Magnetization curves of an Ising model on the square lattice, with J₁, J₂ and J₃

The infinite square lattice consists of the integer points (x, y), with metric R² = x² + y². Each site has a spin σ = ±1, and H = Σ J σᵢσⱼ, counting each pair once, with couplings labelled by symmetry class.

class | R² | example | pairs per site
1 | 1 | (0,0) to (1,0) | 2
2 | 2 | (0,0) to (1,1) | 2
3 | 4 | (0,0) to (2,0) | 2

Bound the least energy per site E₀ at each magnetization M from 0 to 1, for (J₁, J₂, J₃) = (5, −2, 2), (12, 5, 2), (3, 2, 1), (5, 3, 1), (4, 2, 1), (6, 6, −5), (2, 1, 1) and (10, 11, 6).

With spatial averages M = ⟨σ⟩ and C = ⟨σᵢσⱼ⟩, the energy per site is E = 2J₁C₁ + 2J₂C₂ + 2J₃C₃. An inequality that holds in every state of a small cluster can be averaged over all the cluster's symmetry images. That makes it a linear constraint on these moments in any configuration, periodic or not. Below, a, b, c, … are the values on a cluster's sites, in order, and brackets give the classes of their pairs. Coexisting domains of two structures attain the chord between their points (M, E). Kanamori's method proves a chord to be E₀ by writing E minus the chord as a sum of nonnegative terms.

For (5, −2, 2), E = 10C₁ − 4C₂ + 4C₃. A search of periodic cells suggests these structures, with moments (M, C₁, C₂, C₃):
I: σ = −1 only where x + y ≡ 0 mod 2 (2-site √2×√2 cell); (0, −1, 1, 1); E = −10
II: σ = −1 only where x − y ≡ 0 mod 3 (3-site cell); (1/3, −1/3, 1/3, −1/3); E = −6
III: σ = +1 everywhere; (1, 1, 1, 1); E = 10

On the pair a (0,0), b (1,0) [in class 1], L₁ = ⟨(1−a)(1−b)⟩ = 1 − 2M + C₁ ≥ 0.
On the right triangle a (0,0), b (2,0), c (1,1) [ac, bc in class 2; ab in 3], ⟨(a+b−c)²⟩ = 3 − 4C₂ + 2C₃ ≥ 1, as the sum is odd, so L₂ = 1 − 2C₂ + C₃ ≥ 0.
On (0,0), (1,0), (2,0) [ab, bc in 1; ac in 3], (a+b+c)² ≥ 1 gives L₃ = 1 + 2C₁ + C₃ ≥ 0.
Chord I–II is exact, as E − (12M − 10) = 6L₁ + 2L₂ + 2L₃ ≥ 0.
On (0,0), (2,0) [in class 3], L₄ = ⟨(1−a)(1−b)⟩ = 1 − 2M + C₃ ≥ 0.
Chord II–III is exact, as E − (24M − 14) = 10L₁ + 2L₂ + 2L₄ ≥ 0.

So in a field, with energy E − hM, M = 0 for 0 < h < 12, M = 1/3 for 12 < h < 24 and M = 1 for h > 24. A linear program at fixed M also bounds E₀, starting from the range that the one-site moment leaves each term alone (Fréchet's inequalities). The table gives its bound at the M of I and II as larger clusters are admitted, and the worst gap there, relative to the 10 by which I beats a random arrangement with the same M, which has E = 0.

M | 0 | 1/3 | gap
each term alone (Fréchet) | −18 | −26/3 | 80%
plus L on ≤ 3 sites | −10 | −6 | 0

For (12, 5, 2), E = 24C₁ + 10C₂ + 4C₃. The candidates are:
IV: σ = −1 only where 2x + y ≡ 0, 1 mod 4 (4-site cell); (0, −1/2, 0, 0); E = −12
II: M = 1/3, E = −6
V: σ = −1 only where 2x + y ≡ 0 mod 4 (4-site cell); (1/2, 0, 0, 1/2); E = 2
VI: σ = −1 only where 2x − y ≡ 0 mod 5 (5-site √5×√5 cell); (3/5, 1/5, 1/5, 1/5); E = 38/5
III: M = 1, E = 38

On the square a (0,0), b (1,0), c (0,1), d (1,1) [ab, ac, bd, cd in 1; ad, bc in 2], ⟨(a+b+c+d−1)²⟩ = 5 − 8M + 8C₁ + 4C₂ ≥ 1, so L₅ = 1 − 2M + 2C₁ + C₂ ≥ 0.
On the centred square a (0,−1), b (−1,0), c (0,0), d (1,0), e (0,1) [ac, bc, cd, ce in 1; ab, ad, be, de in 2; ae, bd in 3], ⟨(a+b+2c+d+e−1)²⟩ = 9 − 12M + 16C₁ + 8C₂ + 4C₃ ≥ 1, so L₆ = 2 − 3M + 4C₁ + 2C₂ + C₃ ≥ 0.
Chord IV–II is exact, as E − (18M − 12) = 2L₃ + 6L₅ + 2L₆ ≥ 0.
On the sites of L₆, ⟨(a+b+c+d+e−2)²⟩ = 9 − 20M + 8C₁ + 8C₂ + 4C₃ ≥ 1, so L₇ = 2 − 5M + 2C₁ + 2C₂ + C₃ ≥ 0.
Chord II–V is exact, as E − (48M − 22) = 12L₁ + 2L₅ + 4L₇ ≥ 0.
On (0,0), (1,1) [in class 2], L₈ = ⟨(1−a)(1−b)⟩ = 1 − 2M + C₂ ≥ 0.
Chord V–VI is exact, as E − (56M − 26) = 16L₁ + 4L₇ + 2L₈ ≥ 0.
Chord VI–III is exact, as E − (76M − 38) = 24L₁ + 4L₄ + 10L₈ ≥ 0.
So M = 0 for 0 < h < 18, M = 1/3 for 18 < h < 48, M = 1/2 for 48 < h < 56, M = 3/5 for 56 < h < 76 and M = 1 for h > 76. At M = 0 the linear program's bound, with Fréchet's inequalities always kept, drops from −12 to −13 without L₃, −15 without L₅ and −13 without L₆. No other single L matters there.

For (3, 2, 1), E = 6C₁ + 4C₂ + 2C₃. The candidates are:
IV: M = 0, E = −3
VII: σ = −1 only where 2x − y ≡ 0, 2 mod 5 (5-site √5×√5 cell); (1/5, −1/5, −1/5, −1/5); E = −12/5
II: M = 1/3, E = −4/3
VI: M = 3/5, E = 12/5
III: M = 1, E = 12

On the sites of L₆, ⟨(a+b+c+d+e)²⟩ = 5 + 8C₁ + 8C₂ + 4C₃ ≥ 1, so L₉ = 1 + 2C₁ + 2C₂ + C₃ ≥ 0.
Chord IV–VII is exact, as E − (3M − 3) = L₆ + L₉ ≥ 0.
Chord VII–II is exact, as E − (8M − 4) = L₆ + L₇ ≥ 0.
Chord II–VI is exact, as E − (14M − 6) = 2L₁ + 2L₇ ≥ 0.
Chord VI–III is exact, as E − (24M − 12) = 6L₁ + 2L₄ + 4L₈ ≥ 0.
So M = 0 for 0 < h < 3, M = 1/5 for 3 < h < 8, M = 1/3 for 8 < h < 14, M = 3/5 for 14 < h < 24 and M = 1 for h > 24. At M = 0 the linear program's bound drops from −3 to −4 without L₉. No other single L matters there.

For (5, 3, 1), E = 10C₁ + 6C₂ + 2C₃. The candidates are:
IV: M = 0, E = −5
VII: M = 1/5, E = −18/5
II: M = 1/3, E = −2
V: M = 1/2, E = 1
VI: M = 3/5, E = 18/5
III: M = 1, E = 18

Chord IV–VII is exact, as E − (7M − 5) = 2L₅ + L₆ + L₉ ≥ 0.
Chord VII–II is exact, as E − (12M − 6) = 2L₅ + L₆ + L₇ ≥ 0.
Chord II–V is exact, as E − (18M − 8) = 2L₁ + 2L₅ + 2L₇ ≥ 0.
Chord V–VI is exact, as E − (26M − 12) = 6L₁ + 2L₇ + 2L₈ ≥ 0.
Chord VI–III is exact, as E − (36M − 18) = 10L₁ + 2L₄ + 6L₈ ≥ 0.
So M = 0 for 0 < h < 7, M = 1/5 for 7 < h < 12, M = 1/3 for 12 < h < 18, M = 1/2 for 18 < h < 26, M = 3/5 for 26 < h < 36 and M = 1 for h > 36. At M = 0 the linear program's bound drops from −5 to −6 without L₅ and −6 without L₉. No other single L matters there.

For (4, 2, 1), E = 8C₁ + 4C₂ + 2C₃. The candidates are:
IV: M = 0, E = −4
II: M = 1/3, E = −2
VI: M = 3/5, E = 14/5
III: M = 1, E = 14

Chord IV–II is exact, as E − (6M − 4) = 2L₆ ≥ 0.
Chord II–VI is exact, as E − (18M − 8) = 4L₁ + 2L₇ ≥ 0.
Chord VI–III is exact, as E − (28M − 14) = 8L₁ + 2L₄ + 4L₈ ≥ 0.
So M = 0 for 0 < h < 6, M = 1/3 for 6 < h < 18, M = 3/5 for 18 < h < 28 and M = 1 for h > 28.

For (6, 6, −5), E = 12C₁ + 12C₂ − 10C₃. The candidates are:
VIII: σ = −1 only where y ≡ 0 mod 2 (2-site cell); (0, 0, −1, 1); E = −22
IX: σ = −1 only at (0,0), with periods (2,0), (0,2) (4-site 2×2 cell); (1/2, 0, 0, 1); E = −10
III: M = 1, E = 14

Chord VIII–IX is exact, as E − (24M − 22) = 6L₅ + 6L₈ + 10(1 − C₃) ≥ 0.
Chord IX–III is exact, as E − (48M − 34) = 12L₁ + 12L₈ + 10(1 − C₃) ≥ 0.
So M = 0 for 0 < h < 24, M = 1/2 for 24 < h < 48 and M = 1 for h > 48.

For (2, 1, 1), E = 4C₁ + 2C₂ + 2C₃. The candidates are:
IV: M = 0, E = −2
X: σ = −1 only where 6x − y ≡ 0, 1, 4, 5, 8, 11 mod 14 (14-site cell); (1/7, −1/7, 0, −5/7); E = −2
II: M = 1/3, E = −4/3
VI: M = 3/5, E = 8/5
III: M = 1, E = 8

Chord IV–X is exact, as E + 2 = L₃ + L₉ ≥ 0.
On a (0,0), b (1,0), c (2,0), d (0,1), e (1,1), f (2,1), g (1,2), add these lines, whose means follow the arrows:
  −(a + b + c + d + e + f) → −6M
  ab + ad + bc + be + cf + de + ef → 7C₁
  ae + bd + bf + ce → 4C₂
  2ac + df → 3C₃
  af + cd − (ag + cg) → 0, in a further class 4, with R² = 5
Over 2⁷ states the least sum is −4, so L₁₀ = 4 − 6M + 7C₁ + 4C₂ + 3C₃ ≥ 0.
Chord X–II is exact, as E − ((7/2)M − 5/2) = (1/4)L₃ + (1/4)L₄ + (1/2)L₁₀ ≥ 0.
Chord II–VI is exact, as E − (11M − 5) = 2L₁ + L₄ + L₇ ≥ 0.
Chord VI–III is exact, as E − (16M − 8) = 4L₁ + 2L₄ + 2L₈ ≥ 0.
So M = 1/7 for 0 < h < 7/2, M = 1/3 for 7/2 < h < 11, M = 3/5 for 11 < h < 16 and M = 1 for h > 16.

For (10, 11, 6), E = 20C₁ + 22C₂ + 12C₃. The candidates are:
XI: σ = −1 only where x − y ≡ 0, 1 mod 4 (4-site cell); (0, 0, 0, −1); E = −12
X: M = 1/7, E = −80/7
VII: M = 1/5, E = −54/5
XII: σ = −1 only where 2x − y ≡ 0, 1 mod 6 (6-site cell); (1/3, 0, 0, −1/3); E = −4
XIII: σ = −1 only at (0,0), (1,2), with periods (2,2), (2,−2) (8-site 2√2×2√2 cell); (1/2, 1/4, 0, 0); E = 5
VI: M = 3/5, E = 54/5
III: M = 1, E = 54

On the square a (0,−1), b (−1,0), c (1,0), d (0,1) [ab, ac, bd, cd in 2; ad, bc in 3], ⟨(a+b+c+d−1)²⟩ = 5 − 8M + 8C₂ + 4C₃ ≥ 1, so L₁₁ = 1 − 2M + 2C₂ + C₃ ≥ 0.
Chord XI–X is exact, as E − (4M − 12) = L₃ + 9L₉ + 2L₁₁ ≥ 0.
Chord X–VII is exact, as E − (11M − 13) = (13/2)L₉ + L₁₀ + (5/2)L₁₁ ≥ 0.
On a (1,−1), b (0,0), c (1,0), d (2,0), e (−1,1), f (0,1), g (1,1), k (2,1), l (3,1), m (0,2), o (1,2), p (2,2), r (1,3), add:
  −2(a + e + l + r) − 3(b + c + d + f + k + m + o + p) − 6g → −38M
  ac + bc + bf + cd + cg + dk + ef + fg + fm + gk + go + kl + kp + mo + op + or → 16C₁
  ab + ad + be + bg + cf + ck + dg + dl + em + fo + gm + gp + ko + lp + mr + pr → 16C₂
  ag + bd + bm + co + dp + eg + fk + gl + gr + mp → 10C₃
Over 2¹³ states the least sum is −16, so L₁₂ = 8 − 19M + 8C₁ + 8C₂ + 5C₃ ≥ 0.
Chord VII–XII is exact, as E − (51M − 21) = 6L₇ + L₁₁ + L₁₂ ≥ 0.
Chord XII–XIII is exact, as E − (54M − 22) = L₄ + 10L₇ + L₁₁ ≥ 0.
Chord XIII–VI is exact, as E − (58M − 24) = 2L₄ + 10L₇ + 2L₈ ≥ 0.
Chord VI–III is exact, as E − (108M − 54) = 20L₁ + 12L₄ + 22L₈ ≥ 0.
So M = 0 for 0 < h < 4, M = 1/7 for 4 < h < 11, M = 1/5 for 11 < h < 51, M = 1/3 for 51 < h < 54, M = 1/2 for 54 < h < 58, M = 3/5 for 58 < h < 108 and M = 1 for h > 108. At M = 1/5 the linear program's bound drops from −54/5 to −58/5 without L₁₁. No other single L matters there.

The searches whose results were kept took 0.5 s.